An acceptor in a cubic valence band

The Luttinger parameters are γ₁ = 1, γ₂ = 0.05 and γ₃ = 0.2. With spin-3/2 matrices J, in effective atomic units, H = 0.5625p² − 0.05Σ_a p_a²J_a² − 0.2Σ_(a<b) p_ap_b(J_aJ_b + J_bJ_a) − 1/r. Enclose E, the lowest level with F_z = L_z + J_z ≡ 1/2 mod 4 and even parity, in the 3D continuum.

Bounds, including intermediate ones, are rounded outwards (lower ones down, upper ones up), and each ε up to which W ≥ 0 is proved is rounded down; even an exact value may get a small safety margin. Gaps and percentages come from the printed numbers.

The bands' inverse masses are 0.9 and 1.1 along [001], and 0.6 and 1.4 along [111]. The kinetic energy is ½p·Gp for a 12×12 matrix G, whose symmetric choice has eigenvalues 0.3838 (×4), 1.016 (×4), 1.5 (×2) and 1.7 (×2). The momenta commute, so −0.25iε_abc J_c + 0.2iε_abc J_c³ can be added to G_ab for free, which makes them 0.6 (×8), 1.5 (×2) and 2.1 (×2).

The kinetic energy is at least 0.2995p², and the sector's lowest Coulomb level has n = 1, so E ≥ −1/(2·0.599·1²) ≥ −0.8348. From above, the trial function e^(−λr) with nℓ, m, spin = 1s, 0, 1/2 has ⟨H⟩ = 0.5λ² − λ, and λ = 1 gives E ≤ −0.5.

To prove E ≥ ε, show that H − ε has no negative eigenvalue. For a share t of the kinetic energy, write H − ε = [t(p² + λ²)/2 − 1/r] + W. The bracket is diagonal in the Sturmians, which are Coulomb functions with the common exponent λ and ⟨1/r⟩ = 1. Its entries are tλn − 1, with n = radial nodes + ℓ + 1, so only the first few are negative. W is a sum of squares ‖Xψ‖². Projecting each Xψ on a few Sturmians can only lower it, and leaves a finite matrix (Bazley–Fox).

Take t = 0.59, λ = 1.45 and ε = −0.6203, so that W = ½p·(G − 0.59)p + 0.0000625. Drop the last term, which is positive. Let c₁ to c₈ be ψ's coefficients on (nℓ, m, spin) = (1s, 0, 1/2), (2s, 0, 1/2), (3s, 0, 1/2), (3d, 2, −3/2), (3d, 1, −1/2), (3d, 0, 1/2), (3d, −1, 3/2), (3d, −2, −3/2). The bracket is nonnegative on all others, and on these it gives
  −0.1445c₁² + 0.711c₂² + 1.5665c₃² + 1.5665c₄² + 1.5665c₅² + 1.5665c₆² + 1.5665c₇² + 1.5665c₈².
Projected on n ≤ 2, the term in p·(G − t)p adds
  0.2229(c₁ − (√3/3)c₃ + (50√3/123)c₄ − (10√6/123)c₆ + (80√3/123)c₇ − (10√3/41)c₈)²
  + 0.4405(c₄ − 0.7127c₅ + 0.3619c₆ − 0.4014c₇ + 0.1505c₈)²
  + 0.05538(c₅ − 1.957c₆ + 0.5587c₇ + 0.8534c₈)²
  + 0.05493(c₆ − 0.08876c₇ − 0.4948c₈)²
  + 0.01624(c₇ − 0.2984c₈)²
  + 0.01100(c₈)².
The sum has the diagonal 0.0784, 0.711, 1.64, 2.12, 1.85, 1.90, 1.95, 1.68. Eliminating c₈ down to c₁ gives the pivots 1.68, 1.95, 1.88, 1.81, 2.06, 1.62, 0.711, 0.024. With no negative pivots, E ≥ −0.6203.

Now every square is projected on n ≤ N + 1 and ℓ ≤ max ℓ + 1. The upper bound is Rayleigh–Ritz's on n ≤ N, with its own λ, and both are checked in interval arithmetic.
N | max ℓ | functions | λ | t | lower | upper | gap/binding | seconds, given λ
1 | 0 | 1 | 1.4 | 0.59 | −0.596 | −0.500 | 0.17 | 0.08
2 | 1 | 2 | 1.4 | 0.58 | −0.579 | −0.500 | 0.14 | 0.09
3 | 2 | 8 | 1.4 | 0.57 | −0.563 | −0.5462 | 0.031 | 0.09
5 | 4 | 29 | 1.4 | 0.56 | −0.5549 | −0.54995 | 0.0090 | 0.1
7 | 5 | 59 | 1.4 | 0.56 | −0.5526 | −0.55047 | 0.0039 | 0.1
10 | 6 | 156 | 1.4 | 0.56 | −0.55142 | −0.55060 | 0.0015 | 0.2
14 | 7 | 268 | 1.4 | 0.56 | −0.55097 | −0.55064 | 6.0e-4 | 0.4
20 | 8 | 640 | 1.4 | 0.56 | −0.55077 | −0.55064 | 2.4e-4 | 2
The binding energy obeys 0.55064 ≤ −E ≤ 0.55077, and relative gaps use its lower end. The earlier lower bounds fall short of the best upper one by 52% (G's least eigenvalue) and 13% (the worked projection).

Keeping only the lowest angular momenta, at N = 14 and the same λ, with t searched afresh:
max ℓ | its weight in ψ at N = 20 (uncertified) | lower | upper
0 | 0.9557 | −0.562 | −0.499
2 | 0.0438 | −0.55117 | −0.54985
4 | 4.2e-4 | −0.55097 | −0.55061

At N = 14 and λ = 1.4, a small t leaves more Sturmians with tλn < 1, and a large t makes W ≥ 0 fail sooner:
t | 1/(tλ) | W ≥ 0 is proved up to ε = | lower
0.06 | 11.9 | −0.0588 | none found
0.1 | 7.14 | −0.0980 | −0.5599
0.3 | 2.38 | −0.2940 | −0.5518
0.56 | 1.28 | −0.5488 | −0.55097
0.57 | 1.25 | −0.5586 | −0.55861

The best Ritz function's moments (uncertified), with the first trial's in brackets, are ⟨1/r⟩ ≈ 1.10 (1.00), ⟨r⟩ ≈ 1.38 (1.50), ⟨p²⟩ ≈ 1.33 (1.00), ⟨J_z⟩ ≈ 0.498 (0.500) and ⟨J_z²⟩ ≈ 0.336 (0.250).

Other levels, bounded the same way:
sector | level | lower | upper | level − E ≥ | ≤
F_z ≡ 3/2 mod 4, even | 1 | −0.55088 | −0.55064 | −0.00024 | 0.00013
F_z ≡ 3/2 mod 4, odd | 1 | −0.17452 | −0.17450 | 0.37612 | 0.37627
F_z ≡ 1/2 mod 4, odd | 1 | −0.17452 | −0.17450 | 0.37612 | 0.37627

Varying a factor on γ₂ and γ₃:
factor | binding at least | at most
0.3 | 0.50408 | 0.50427
0.6 | 0.51685 | 0.51705
0.9 | 0.54004 | 0.54026
1 | 0.55064 | 0.55077